Ground-state bootstrap of a Kerr oscillator with one- and four-photon driving

A bosonic mode a has, with no cut-off on the number of quanta,
  H = a†²a² − 3a†a − 3(a† + a) − 0.25(a†⁴ + a⁴).
Bound its lowest eigenvalue E₀ on both sides.

Bounds, including derived ones, are rounded outwards (lower ones down, upper ones up). Widths and growth factors come from the printed numbers, and keep two significant digits.

Means are taken in a ground state, averaged over complex conjugation, so they are real. The equation of motion is
  [a, H] = −a†³ + 2a†a² − 3a − 3
For y(m, n) = ⟨a†ᵐaⁿ⟩, stationarity is the recursion
  n y(m + 3, n − 1) + 2(m − n) y(m + 1, n + 1) − m y(m − 1, n + 3) + 1.5n(n − 1) y(m + 2, n − 2) + (m − n)(m + n − 4) y(m, n) − 1.5m(m − 1) y(m − 2, n + 2) + 3n y(m, n − 1) − 3m y(m − 1, n) + n(n − 2)(n − 1) y(m + 1, n − 3) − m(m − 2)(m − 1) y(m − 3, n + 1) + 0.25n(n − 3)(n − 2)(n − 1) y(m, n − 4) − 0.25m(m − 3)(m − 2)(m − 1) y(m − 4, n) = 0
Some of its first cases, as ⟨[O, H]⟩ = 0, are
  O = a: −⟨a³⟩ + 2⟨a†a²⟩ − 3⟨a⟩ − 3 = 0
  O = a²: 2⟨a†a³⟩ − 7⟨a²⟩ − 6⟨a⟩ = 0
  O = a†a²: ⟨a⁵⟩ − 2⟨a†a⁴⟩ + 2⟨a†²a³⟩ − 3⟨a³⟩ − ⟨a†a²⟩ + 3⟨a²⟩ − 6⟨a†a⟩ = 0
  O = a³: 6⟨a†a⁴⟩ − 3⟨a†²a³⟩ − 3⟨a³⟩ − 9⟨a†a²⟩ − 9⟨a²⟩ − 6⟨a⟩ = 0
No operator lowers the ground energy, so ⟨O†[H, O]⟩ ≥ 0:
  O = a: ⟨a⁴⟩ − 2⟨a†²a²⟩ + 3⟨a†a⟩ + 3⟨a⟩ ≥ 0
  O = a†: −⟨a⁴⟩ + 2⟨a†²a²⟩ + ⟨a†a⟩ − 3⟨a⟩ − 3 ≥ 0
  O = a†a: 4⟨a⁴⟩ + 3⟨a⟩ ≥ 0
  O = a²: 2⟨a†a⁵⟩ − 4⟨a†³a³⟩ + 3⟨a⁴⟩ + 4⟨a†²a²⟩ + 6⟨a†a²⟩ ≥ 0
  O = a†²: −2⟨a†a⁵⟩ + 4⟨a†³a³⟩ − 7⟨a⁴⟩ + 20⟨a†²a²⟩ − 6⟨a†a²⟩ + 8⟨a†a⟩ − 12⟨a⟩ − 8 ≥ 0

For a short certificate, H equals −17.2 + v†Gv, where the positive pivots of G's Gaussian elimination show that it is a sum of squares:
  v = (a², a†a, a†², a, a†, 1), G = [0.3481, 0.3074, −0.25, −0.1699, 0.0171, −1.448; 0.3074, 0.4218, −0.3074, 0.0884, 0.2051, −2.529; −0.25, −0.3074, 0.2301, −0.0171, −0.1236, 1.765; −0.1699, 0.0884, −0.0171, 0.4682, 0.2978, −1.291; 0.0171, 0.2051, −0.1236, 0.2978, 0.2476, −1.6669; −1.448, −2.529, 1.765, −1.291, −1.6669, 16.4922], pivots ≈ 0.35, 0.15, 6.4×10⁻⁴, 0.0024, 0.0013, 0.031
So E₀ ≥ −17.2.

By themselves, squares O†O with O above degree 2 add nothing, since their leading terms can't cancel. They count in the rows that impose both ⟨O†O⟩ ≥ 0 and ⟨O†[H, O]⟩ ≥ 0. The table has the least and greatest ⟨H⟩ that the constraints allow, for all O up to a degree, from exactly checked semidefinite duals. The width between them is relative to 0.723, the best upper bound's gain over the best coherent state, whose energy is about −16.106.

constraints | free moments | lower | upper | width | seconds
squares only | 8 | −17.156 | none | — | 0.02
both, degree 2 | 9 | −17.156 | 1.480 | 26 | 0.03
both, degree 3 | 12 | −16.841 | −8.244 | 12 | 0.06
both, degree 4 | 15 | −16.82891 | −16.609 | 0.30 | 0.1
both, degree 5 | 18 | −16.828644939 | −16.828631 | 1.9×10⁻⁵ | 0.2
both, degree 6 | 21 | −16.828644919 | −16.828644918 | 1.4×10⁻⁹ | 0.5

A trial state with 70 oscillator states gives E₀ ≤ −16.828644918. With constraints left out at degree 5, each bound's distance from the opposite end of the best interval, [−16.828644919, −16.828644918], grows by the factor in brackets:

restriction | lower | upper
O above degree 2 only annihilates | −16.967 (×6.6×10⁶) | −3.964 (×9.2×10⁵)
O above degree 2 has at most one creation operator | −16.951 (×5.8×10⁶) | −4.006 (×9.2×10⁵)
⟨O†[H, O]⟩ ≥ 0 only to degree 4, stationarity kept | −16.82864506 (×6.8) | −16.828572 (×5.2)
⟨O†O⟩ only to degree 4 | −16.8286469 (×94) | −16.815 (×980)

With ⟨H⟩ at most the trial state's energy, the constraints bound other means, beside uncertified values.

mean of | certified at degree 5 | an optimum with squares only
a†a | [4.49555, 4.49556] | 4.83
a†²a² | [21.44118, 21.44119] | 21.16
a† + a | [4.21004, 4.21005] | 3.35
a†² + a² | [9.01349, 9.01350] | 4.48

The best coherent state, rounded to a = 2.1, gives E₀ ≤ −16.105. The ratio ⟨a†²a²⟩/⟨a†a⟩² is in [1.0609, 1.0610], so the quanta are bunched. The variance of i(a† − a) is in [0.9776, 0.9777], below the vacuum's 1.